Charge transfer with three strictly correlated electrons on 7 sites of a honeycomb lattice

A finite lattice model has three electrons, at most one per site. Along two unit vectors at 60°, the sites are A (4,0), B (3,1), C (3,2), D (1,3), E (2,4), F (3,4), G (0,5):

     A
    B
     C
  D
     E F
  G

The screened pair energy 100 exp(−r/2)/r is rounded to w = 61, 24, 18, 10, 7, 5, 5, 2 at squared distances r² = 1, 3, 4, 7, 9, 12, 13, 21. For 0 ≤ x ≤ 0.9 the mean occupations are ρ = A 0.5, B 0.35, C 0.25, D 0.1 + x, E 1 − x, F 0.25, G 0.55. A plan is a mixture of configurations (lists of occupied sites) with these means, and V(x) is the least mean repulsion of any plan.

The pair energies are
   B  C  D  E  F  G
A 61 24  7  5  5  2
B    61 18 10  7  5
C       24 24 18  7
D          24 10 24
E             61 24
F                10

Lower bounds. For a potential u on the sites, let c be the least of repulsion minus summed u over the 35 configurations. Averaging over a plan gives V(x) ≥ c + Σ u_i ρ_i(x), a line of slope u_D − u_E. Each u below is optimal at the stated x, and a configuration that attains c is in brackets.
1. At x = 0, u = (0, 8, 24, 7, 61, 41, 2) has c = 53 − 85 = −32 (ACE) and Σuρ = 81.85 − 54x, so V ≥ 49.85 − 54x.
2. At x = 0.9, u = (12, 26, 34, 34, 15, 0, 12) has c = 55 − 80 = −25 (ACD) and Σuρ = 48.6 + 19x, so V ≥ 23.6 + 19x.
3. Lines 1 and 2 cross at x ≈ 0.36, where u = (0, 16, 29, 22, 19, 2, 9) has c = 33 − 38 = −5 (ACG) and Σuρ = 39.5 + 3x, so V ≥ 34.5 + 3x.
4. Lines 1 and 3 cross at x ≈ 0.27, where u = (1, 9, 22, 5, 20, 3, 0) has c = 53 − 43 = 10 (ACE) and Σuρ = 30.4 − 15x, so V ≥ 40.4 − 15x.
5. Lines 2 and 3 cross at x ≈ 0.68, where u = (3, 17, 25, 25, 15, 0, 12) has c = 33 − 40 = −7 (ACG) and Σuρ = 37.8 + 10x, so V ≥ 30.8 + 10x.
6. Lines 1 and 4 cross at x ≈ 0.24, where u = (1, 9, 22, 5, 56, 39, 0) has c = 53 − 79 = −26 (ACE) and Σuρ = 75.4 − 51x, so V ≥ 49.4 − 51x.
7. Lines 3 and 4 cross at x ≈ 0.33, where u = (1, 17, 30, 13, 20, 3, 0) has c = 53 − 51 = 2 (ACE) and Σuρ = 36 − 7x, so V ≥ 38 − 7x.
8. Lines 3 and 5 cross at x ≈ 0.53, where u = (3, 19, 27, 25, 17, 0, 12) has c = 33 − 42 = −9 (ACG) and Σuρ = 41 + 8x, so V ≥ 32 + 8x.

Upper bounds. At both ends, and wherever the highest line changes, a plan attains it:
x = 0: 0.3 AEG + 0.25 BEF + 0.15 CEG + 0.1 ACE + 0.1 ADE + 0.1 BEG costs 0.3·31 + 0.25·78 + 0.15·55 + 0.1·53 + 0.1·36 + 0.1·39 = 49.85.
Lines 1 and 6, x = 0.45/3 = 0.15: 0.25 ADE + 0.25 BEG + 0.15 AEG + 0.15 CFG + 0.1 ACE + 0.1 BEF costs 0.25·36 + 0.25·39 + 0.15·31 + 0.15·35 + 0.1·53 + 0.1·78 = 41.75.
Lines 6 and 4, x = 9/36 = 0.25: 0.35 ADE + 0.25 BEG + 0.15 CFG + 0.1 ACE + 0.1 BFG + 0.05 AEG costs 0.35·36 + 0.25·39 + 0.15·35 + 0.1·53 + 0.1·22 + 0.05·31 = 36.65.
Lines 4 and 7, x = 2.4/8 = 0.3: 0.4 ADE + 0.25 BEG + 0.15 CFG + 0.1 BFG + 0.05 ACE + 0.05 ACG costs 0.4·36 + 0.25·39 + 0.15·35 + 0.1·22 + 0.05·53 + 0.05·33 = 35.9.
Lines 7 and 3, x = 3.5/10 = 0.35: 0.4 ADE + 0.2 BEG + 0.15 CFG + 0.1 ACG + 0.1 BFG + 0.05 BDE costs 0.4·36 + 0.2·39 + 0.15·35 + 0.1·33 + 0.1·22 + 0.05·52 = 35.55.
Lines 3 and 8, x = 2.5/5 = 0.5: 0.4 ADE + 0.25 BFG + 0.15 CDG + 0.1 ACG + 0.05 BDE + 0.05 BEG costs 0.4·36 + 0.25·22 + 0.15·55 + 0.1·33 + 0.05·52 + 0.05·39 = 36.
Lines 8 and 5, x = 1.2/2 = 0.6: 0.4 ADE + 0.2 BFG + 0.15 CDG + 0.1 ACG + 0.1 BDG + 0.05 BDF costs 0.4·36 + 0.2·22 + 0.15·55 + 0.1·33 + 0.1·47 + 0.05·35 = 36.8.
Lines 5 and 2, x = 7.2/9 = 0.8: 0.25 BDF + 0.2 ADE + 0.2 ADG + 0.15 CDG + 0.1 ACG + 0.1 BDG costs 0.25·35 + 0.2·36 + 0.2·33 + 0.15·55 + 0.1·33 + 0.1·47 = 38.8.
x = 0.9: 0.3 ADG + 0.25 BDF + 0.15 CDG + 0.1 ACD + 0.1 ADE + 0.1 BDG costs 0.3·33 + 0.25·35 + 0.15·55 + 0.1·55 + 0.1·36 + 0.1·47 = 40.7.
Mixing neighbouring plans attains it in between, so V is exact throughout. Its greatest sag below its end-to-end chord is 10.9, and relative to that the largest gap was 47% with 2 lines, 9.8% with 3 or 4, 2.5% with 5, 2.0% with 6 and 1.3% with 7.

At a kink two potentials are optimal, so their difference stops a combination of counts n from fluctuating:
x | slope | in every optimal plan
0.15 | −54 → −51 | n(AB) − n(E) = 0
0.25 | −51 → −15 | n(EF) = 1
0.3 | −15 → −7 | n(BCD) = 1
0.35 | −7 → 3 | n(DG) = 1
0.5 | 3 → 8 | n(CEF) = 1
0.6 | 8 → 10 | n(BCE) = 1
0.8 | 10 → 19 | n(EFG) = 1
For any bias b between −51 and −15, V(x) − bx is least at x = 0.25.